Ising square pyramid of five spins with a uniform cavity mode

With Pauli matrices X, Y, Z, and no cut-off on the quanta, whose energy is the unit,
H = h + a†a + gV(a + a†), g = 0.5,
h = 0.5(Z₁ + Z₂ + Z₃ + Z₄ + Z₅) + 0.5(Z₁Z₂ + Z₁Z₃ + Z₁Z₄ + Z₁Z₅ + Z₂Z₃ + Z₂Z₅ + Z₃Z₄ + Z₄Z₅),
V = X₁ + X₂ + X₃ + X₄ + X₅.
Enclose the lowest energy E.

Bounds, which may include a small safety margin, are rounded outwards (lower ones down, upper ones up). Gaps come from the printed numbers.

h has the lowest level −2.500. With |A|² = A†A, dropping |a + gV|² leaves h − 0.25V² ≥ −6.793, where
V² = 5 + 2(X₁X₂ + X₁X₃ + X₁X₄ + X₁X₅ + X₂X₃ + X₂X₄ + X₂X₅ + X₃X₄ + X₃X₅ + X₄X₅).
The bound ignores the commutators
C = [h, V] = i(Y₁ + Y₂ + Y₃ + Y₄ + Y₅) + i(Y₁Z₂ + Z₁Y₂ + Y₁Z₃ + Z₁Y₃ + Y₁Z₄ + Z₁Y₄ + Y₁Z₅ + Z₁Y₅ + Y₂Z₃ + Z₂Y₃ + Y₂Z₅ + Z₂Y₅ + Y₃Z₄ + Z₃Y₄ + Y₄Z₅ + Z₄Y₅),
D = [V, C] = −2(Z₁ + Z₂ + Z₃ + Z₄ + Z₅) + 4(Y₁Y₂ − Z₁Z₂ + Y₁Y₃ − Z₁Z₃ + Y₁Y₄ − Z₁Z₄ + Y₁Y₅ − Z₁Z₅ + Y₂Y₃ − Z₂Z₃ + Y₂Y₅ − Z₂Z₅ + Y₃Y₄ − Z₃Z₄ + Y₄Y₅ − Z₄Z₅),
C†C = 21 + 8Z₁ + 6(Z₂ + Z₃ + Z₄ + Z₅) + 2(X₁X₂ + X₁X₃ + X₁X₄ + X₁X₅ + X₂X₃ + Z₂Z₃ + X₂X₅ + Z₂Z₅ + X₃X₄ + Z₃Z₄ + X₄X₅ + Z₄Z₅) + 6(Y₁Y₂ + Y₁Y₃ + Y₁Y₄ + Y₁Y₅ + Z₂Z₄ + Z₃Z₅) + 4(Z₁Z₂ + Z₁Z₃ + Z₁Z₄ + Z₁Z₅ + Y₂Y₃ + Y₂Y₅ + Y₃Y₄ + Y₄Y₅) + 8(Y₂Y₄ + Y₃Y₅) + 4(Y₁Y₂Z₃ + Y₁Z₂Y₃ + Z₁Y₂Y₃ + Z₁Y₂Y₄ + Y₁Y₂Z₅ + Y₁Z₂Y₅ + Z₁Y₂Y₅ + Y₁Y₃Z₄ + Y₁Z₃Y₄ + Z₁Y₃Y₄ + Z₁Y₃Y₅ + Y₁Y₄Z₅ + Y₁Z₄Y₅ + Z₁Y₄Y₅ + Y₂Z₃Y₄ + Z₂Y₃Y₅ + Y₂Y₄Z₅ + Y₃Z₄Y₅) + 2(Y₁Y₂Z₄ + Y₁Z₂Y₄ + Y₁Y₃Z₅ + Y₁Z₃Y₅ + Y₂Y₃Z₄ + Z₂Y₃Y₄ + Y₂Y₃Z₅ + Y₂Z₃Y₅ + Y₂Z₄Y₅ + Z₂Y₄Y₅ + Y₃Y₄Z₅ + Z₃Y₄Y₅) + 2(Y₁Y₂Z₃Z₄ + Y₁Z₂Z₃Y₄ + Z₁Y₂Y₃Z₄ + Z₁Z₂Y₃Y₄ + Y₁Z₂Y₃Z₅ + Y₁Z₂Z₃Y₅ + Z₁Y₂Y₃Z₅ + Z₁Y₂Z₃Y₅ + Y₁Y₂Z₄Z₅ + Y₁Z₂Y₄Z₅ + Z₁Y₂Z₄Y₅ + Z₁Z₂Y₄Y₅ + Y₁Y₃Z₄Z₅ + Y₁Z₃Z₄Y₅ + Z₁Y₃Y₄Z₅ + Z₁Z₃Y₄Y₅ + Y₂Y₃Z₄Z₅ + Y₂Z₃Z₄Y₅ + Z₂Y₃Y₄Z₅ + Z₂Z₃Y₄Y₅) + 4(Y₁Z₂Y₃Z₄ + Z₁Y₂Z₃Y₄ + Y₁Y₂Z₃Z₅ + Z₁Z₂Y₃Y₅ + Y₁Z₂Z₄Y₅ + Z₁Y₂Y₄Z₅ + Y₁Z₃Y₄Z₅ + Z₁Y₃Z₄Y₅ + Y₂Z₃Y₄Z₅ + Z₂Y₃Z₄Y₅).

Eigenstates have ⟨[H, Va]⟩ = ⟨(C − V)a − gV²⟩ = 0. Adding cg times this and its adjoint turns the square into |a + g(1 − c)V − gcC|², and leaves h − g²[(1 + c²)V² − c(1 − c)D + c²C†C]. Its lowest level, a lower bound on E for any c, is at least −6.713 at c = 0.03, −6.679 at 0.05, −6.660 at 0.1, −6.845 at 0.15 and −7.133 at 0.2 (near the best of eleven values tried, 20 ms in all). For c = 0.1 the operator is
h − 0.2525V² + 0.0225D − 0.0025C†C.

The adiabatic bound works with the coordinate q = (a + a†)/2 instead. The zero-point energy of an oscillator of frequency κ gives a†a ≥ (1 − κ²)q² − (1 − κ)/2, and what is left can be minimized at each q. The lowest level of h + qV is concave in q, so it lies above its chords, and its slope is at most 5 in size. At q = 0, ±0.4, …, ±3.2 it is at least −2.501, −3.089, −4.7, −6.54, −8.445, −10.381, −12.334, −14.297, −16.269. With κ = 0.05 the worst piece is −0.556 − 4.9075q + 0.9975q² − 0.475, at q ≈ 2.460, so E ≥ −7.067. A finer and wider grid gives −7.066 at κ = 0.05, and a coherent state at q = 2.5 gives E ≤ −6.573.

Ritz gives −3.142 with 1 quantum, −3.981 with 2, −5.218 with 4, −6.285 with 8 and −6.5822 with 16. From below, E ≥ x if every 32×32 pivot Fₙ = h + n − x − (n + 1)g²VFₙ₊₁⁻¹V is positive, where a completed square shows Fₙ ≥ n/2 for large n. With that and Ritz at 44 quanta, E is in [−6.5835475, −6.5835474] (0.1 s). Relative to the shift from h's level (≈ 4.08) the gaps are 5.1% (square), 1.9% (commutator) and 12% (adiabatic).

uncertified means | h | V² | D | C†C
lowest level at c = 0 | −0.99 | 23.22 | 12.87 | 15.74
at c = 0.1 | −0.69 | 24.17 | 8.02 | 19.64
Ritz state, with ⟨a†a⟩ ≈ 6.0 | −0.58 | 24.27 | 6.49 | 34.04

As g varies, with the lower bounds on the left:
g | square | commutator (c) | adiabatic (κ) | E | coherent state
0.125 | −2.587 | −2.552 (0.25) | −2.576 (0.85) | [−2.532, −2.531] | −2.499
0.25 | −3.006 | −2.835 (0.25) | −2.880 (0.25) | [−2.706, −2.705] | −2.499
0.375 | −4.364 | −4.163 (0.15) | −4.492 (0.1) | [−4.032, −4.031] | −4.008
0.5 | −6.793 | −6.660 (0.1) | −7.066 (0.05) | [−6.584, −6.583] | −6.573
0.75 | −14.329 | −14.268 (0.03) | −14.733 (0) | [−14.235, −14.234] | −14.231
1 | −25.156 | −25.121 (0.02) | −25.602 (0) | [−25.103, −25.102] | −25.101